Two protons and four neutrons in the 0f7/2 shell with pairing and a quadrupole force: bounds on the lowest I = 5, T = 1 level

Two protons and four neutrons occupy one j = 7/2 orbit, a finite basis of 16 states, as in the simplest model of ⁴⁶Ti on a ⁴⁰Ca core. In MeV,
H = −3 n₀ − 0.81 n₁ − 0.47 n₂ − 0.05 n₃ + 0.33 n₄ + 0.52 n₅ + 0.33 n₆ − 0.47 n₇,
where n_J counts the pairs of angular momentum J = 0, …, 7 (isospin 1 for even J, 0 for odd). The pair energies are those of a quadrupole–quadrupole attraction, rounded, with a further 2 MeV of attraction for J = 0. Bound E, the lowest of the 13 levels with total spin I = 5 and isospin T = 1.

Bounds are rounded outwards (lower ones down, upper ones up), and the certificate's collected terms down. Gaps and percentages come from the printed numbers.

⟨H⟩ depends only on the mean n_J ≥ 0, so minimizing it under any conditions that every state obeys bounds E from below. There are 6·5/2 = 15 pairs, so E ≥ 15·(−3) = −45. Written as a sum over pairs, T² fixes Y = n₀ + n₂ + n₄ + n₆ at T(T + 1)/2 + 3·6·4/8 = 10. Likewise I² fixes X = 2 n₁ + 6 n₂ + 12 n₃ + 20 n₄ + 30 n₅ + 42 n₆ + 56 n₇ at I(I + 1) + 6·4·j(j + 1) = 30 + 378 = 408. These sum rules give −22.21, at n₀ = 146/21, n₆ = 64/21 and n₇ = 5.

The square of the rank-k multipole operator (k = 2, …, 7) can't be negative. Recoupled into pairs, it is G_k = 6 + 2 Σ R_k(J) n_J ≥ 0, with R_k(J) = −8(−1)^J{7/2 7/2 J; 7/2 7/2 k} (a 6j symbol). The isovector one (k ≥ 1) is G′_k = 18 + 2 (Σ_(J even) − 3 Σ_(J odd)) R_k(J) n_J ≥ 0. The SO(5) quasi-spin Casimir gives n₀ = [(6 − v)(16 − v)/4 + t(t + 1) − 2]/8 at seniority v and reduced isospin t. State counting allows (v, t) = (4, 2), (4, 1), (4, 0) and (6, 1), with n₀ = 5/4, 3/4, 1/2 and 0, so n₀ ≤ 5/4.

Of these 14 inequalities the minimum violates six. Each step imposes the violated one that raises the bound most. Only the closest runners-up are named, and bounds come from the unrounded minima.
1. Imposing n₀ ≤ 5/4 gives E ≥ −8.54, at n₀ = 5/4, n₂ = 479/72, n₆ = 151/72 and n₇ = 5. In its place, G₇ (which was −7.9) would give −14.63, G₃ (which was −8.9) would give −15.76 and G₅ (which was −8.5) would give −15.97.
2. G′₁ = 18 − (126 n₀ − 354 n₁ + 102 n₂ − 234 n₃ + 46 n₄ − 18 n₅ − 42 n₆ + 294 n₇)/63 is −17.2 there. Imposing G′₁ ≥ 0 gives E ≥ −7.46, at n₀ = 5/4, n₁ ≈ 1.25, n₂ = 229/48, n₆ = 191/48 and n₇ ≈ 3.75. In its place, G₇ (which was −2.7) would give −7.75.
3. G₃ = 6 − (462 n₀ + 286 n₁ + 22 n₂ − 186 n₃ − 202 n₄ + 6 n₅ + 238 n₆ − 98 n₇)/231 is −1.0 there. Imposing G₃ ≥ 0 gives E ≥ −7.09, at n₀ = 5/4, n₁ ≈ 1.255, n₂ ≈ 4.304, n₄ = 55/72, n₆ ≈ 3.682 and n₇ ≈ 3.745.
Now all 14 hold. For a certificate, subtract the conditions with rounded multipliers, collect terms, and give all 15 pairs the lowest coefficient:
H ≥ H − 1.641 (5/4 − n₀) − 0.1447 G′₁ − 0.3667 G₃ − 0.8777 (Y − 10) − 0.02256 (X − 408)
≥ 11.1254 − 1.2139 n₀ − 1.2142 n₁ − 1.2139 n₂ − 1.1535 n₃ − 1.2140 n₄ − 0.1887 n₅ − 1.2139 n₆ − 1.2137 n₇
≥ 11.1254 − 15·1.2142 ≥ −7.09.
Leaving out one group at a time, the linear program falls to −9.36 without seniority, to −7.75 without the G′_k and to −7.46 without the odd-rank G_k, and can spare the even-rank G_k.

Trial states in this sector bound E from above. One of greatest G₂, with n_J ≈ 0.70, 0.80, 3.02, 0.83, 2.57, 0.68, 3.72, 2.69, gives E ≤ −3.04. The best I = 5, T = 1 vector in 96 determinants (30 ms), with n_J ≈ 1.06, 0.68, 2.30, 0.90, 3.06, 0.81, 3.58, 2.61, gives E ≤ −3.47. The best vector's excess of 3.62 MeV over −7.09 comes from the certificate's terms (multiplier times value in the unrounded state), led by 0.3667·3.62 for G₃ (37%), 0.1447·7.48 for G′₁ (30%), 1.0255·0.808 for n₅ (23%) and 1.641·0.189 for (5/4 − n₀) (9%).

For O of the form a†a†a† (T1) or a†a†a (T2), the three-body terms of O†O + OO† ≥ 0 cancel, which leaves 37 matrix conditions on the n_J, of size ≤ 8. Step 3 violates twelve, above all T2 at rank 1/2 and isospin 1/2. That one implies −97 n₀ − 86 n₁ + 6 n₂ + 136 n₃ + 129 n₄ − 4 n₅ − 68 n₆ + 51 n₇ ≥ 0, where step 3 has −164, and this cut alone gives −6.56. With all 37, a minimum (uncertified) has n_J ≈ 1.25, 0.86, 3.50, 0.72, 1.48, 0.12, 3.77, 3.31.
conditions | E ≥ | gap | time
sum rules | −22.21 | 523% | <1 ms
linear program | −7.09 | 101% | 1 ms
+ T1 | −7.05 | 100% | 20 ms
+ T2 | −5.89 | 68% | 40 ms
Gaps to the upper bound are shares of the 3.58 MeV of binding below 0.11, the mean energy of all T = 1 states. So −5.89 ≤ E ≤ −3.47 MeV, with the lower bound from the T2 row, whose own certificate isn't printed.

Adding ⟨H⟩ ≤ −3.47 and extremizing each n_J encloses its mean in the true lowest state.
J | linear program | + T1, T2
0 | 0.00 to 1.25 | 0.28 to 1.25
1 | 0.00 to 2.38 | 0.00 to 1.66
2 | 0.44 to 6.23 | 1.26 to 4.90
3 | 0.00 to 3.36 | 0.00 to 2.57
4 | 0.00 to 6.13 | 0.96 to 4.78
5 | 0.00 to 2.97 | 0.00 to 2.15
6 | 1.53 to 6.43 | 2.46 to 5.12
7 | 1.40 to 3.75 | 1.85 to 3.36